Three spin-½ fermions on a ring with a barrier

Three spin-½ fermions (ħ = m = 1) move in the continuum on a ring of circumference 6, with −3 ≤ x ≤ 3, in the potential v(x) = 0.5χ[−0.25, 0.25], where χ is 1 on its interval and 0 elsewhere. They have the Gaussian repulsion w(r) = 4 exp(−4r²) along the chord r = (6/π)|sin(πΔx/6)|. E is the lowest doublet without flux. What does a flux Φ of half a quantum do?

Bounds, including those on one-particle levels, are rounded outwards (lower ones down, upper ones up). Gaps come from the printed numbers.

The lowest one-particle levels are:
Φ | orbital | free wavenumber | energy to first order in v | certified at least
0 | 1 | 0 | 0 + 0.042 | 0.034
0 | 2, 3 | ±(1/3)π | 0.548 + 0.042 ± 0.040 | 0.550, 0.628
0 | 4, 5 | ±(2/3)π | 2.193 + 0.042 ± 0.034 | 2.200, 2.271
½ | 1, 2 | ±(1/6)π | 0.137 + 0.042 ± 0.041 | 0.137, 0.211
½ | 3, 4 | ±(1/2)π | 1.234 + 0.042 ± 0.038 | 1.237, 1.314
Dropping w gives E ≥ 2 × 0.034 + 0.550 = 0.618.

A preliminary trial state gives E ≤ 1.39. Bazley's inequality w ≥ P[P(w + c)⁻¹P]⁻¹P − c holds for any projection P and shift c > 0. If P keeps the orbital products with energy under the cutoff 1.39 + 3c, all others stay at or above 1.39, and a finite matrix gives the bound. Projected singly, the pairs in the orbitals (1,1,2), even or odd under exchange, would trade means for harmonic means:
pair | number | ⟨w⟩ | 1/⟨1/(w + 0.3)⟩ − 0.3
(1,1) even | 1 | 0.621 | 0.111
(1,2) odd | 1.5 | 0.613 − 0.573 ≈ 0.040 | 0.013
(1,2) even | 0.5 | 0.613 + 0.573 ≈ 1.186 | 0.289
First order is about 0.618 + 0.621 + 1.5 × 0.040 + 0.5 × 1.186 ≈ 1.892. The cutoff 2.29 keeps nine doublets and gives 0.977. The best trial state's main configurations in the first eight orbitals have these uncertified weights.
orbitals | energy | in that matrix's lowest state | in the best trial state
(1,1,2) | 2 × 0.034 + 0.550 = 0.618 | 0.9735 | 0.8115
(2,3,3) | 0.550 + 2 × 0.628 = 1.806 | 0.0232 | 0.1002
(1,2,5) | 0.034 + 0.550 + 2.271 = 2.855 | left out | 0.0324
(1,3,4) | 0.034 + 0.628 + 2.200 = 2.862 | left out | 0.0317
(1,2,3) | 0.034 + 0.550 + 0.628 = 1.212 | 0.0031 | 0.0103
(2,4,4) | 0.550 + 2 × 2.200 = 4.950 | left out | 0.0040
(2,5,5) | 0.550 + 2 × 2.271 = 5.092 | left out | 0.0035
all others | – | 0.0002 | 0.0064

Rayleigh–Ritz gives upper bounds, and gaps are relative to w's effect, 0.760.
c | cutoff | states | lower | upper | gap | time
0.3 | 2.29 | 9 | 0.97 | 1.68 | 93% | 50 ms
1 | 4.39 | 26 | 1.23 | 1.46 | 30% | 60 ms
3 | 10.39 | 112 | 1.356 | 1.389 | 4.3% | 90 ms
7 | 22.39 | 346 | 1.3766 | 1.3792 | 0.34% | 0.18 s
15 | 46.39 | 1076 | 1.378313 | 1.378365 | 0.0068% | 1.5 s
At the fixed cutoff 22.39, c = 0.35 gives 1.3589, c = 3.5 gives 1.3747, c = 7 gives 1.3766 and c = 7.7 gives only the omitted states' 22.39 − 3 × 7.7 = −0.71. Altogether 1.378313 ≤ E ≤ 1.378365.

The same method encloses the other states.
state | bound without w | main orbitals and weight | lower | upper | minus E
lowest quartet at Φ = 0 | 1.212 | (1,2,3), 99% | 1.4197471 | 1.4197533 | [0.0413821, 0.0414403]
lowest doublet at Φ = ½ | 0.485 | (1,1,2), 80% | 1.247496 | 1.247551 | [−0.130869, −0.130762]
lowest quartet at Φ = ½ | 1.585 | (1,2,3), 99% | 1.7883647 | 1.7883691 | [0.4099997, 0.4100561]
The flux lowers the ground state by between 0.130762 and 0.130869. The ground state is a doublet at both fluxes.

Other repulsions give:
w | ground state at Φ = 0 | at Φ = ½ | shift
0.4 exp(−4r²) | doublet [0.73911, 0.73914] | doublet [0.60801, 0.60804] | [−0.13113, −0.13107]
exp(−4r²) | doublet [0.89622, 0.89633] | doublet [0.76617, 0.76628] | [−0.13016, −0.12994]
2 exp(−4r²) | doublet [1.10360, 1.10383] | doublet [0.97399, 0.97423] | [−0.12984, −0.12937]
6 exp(−4r²) | quartet [1.50360, 1.50375] | doublet [1.41791, 1.41852] | [−0.08584, −0.08508]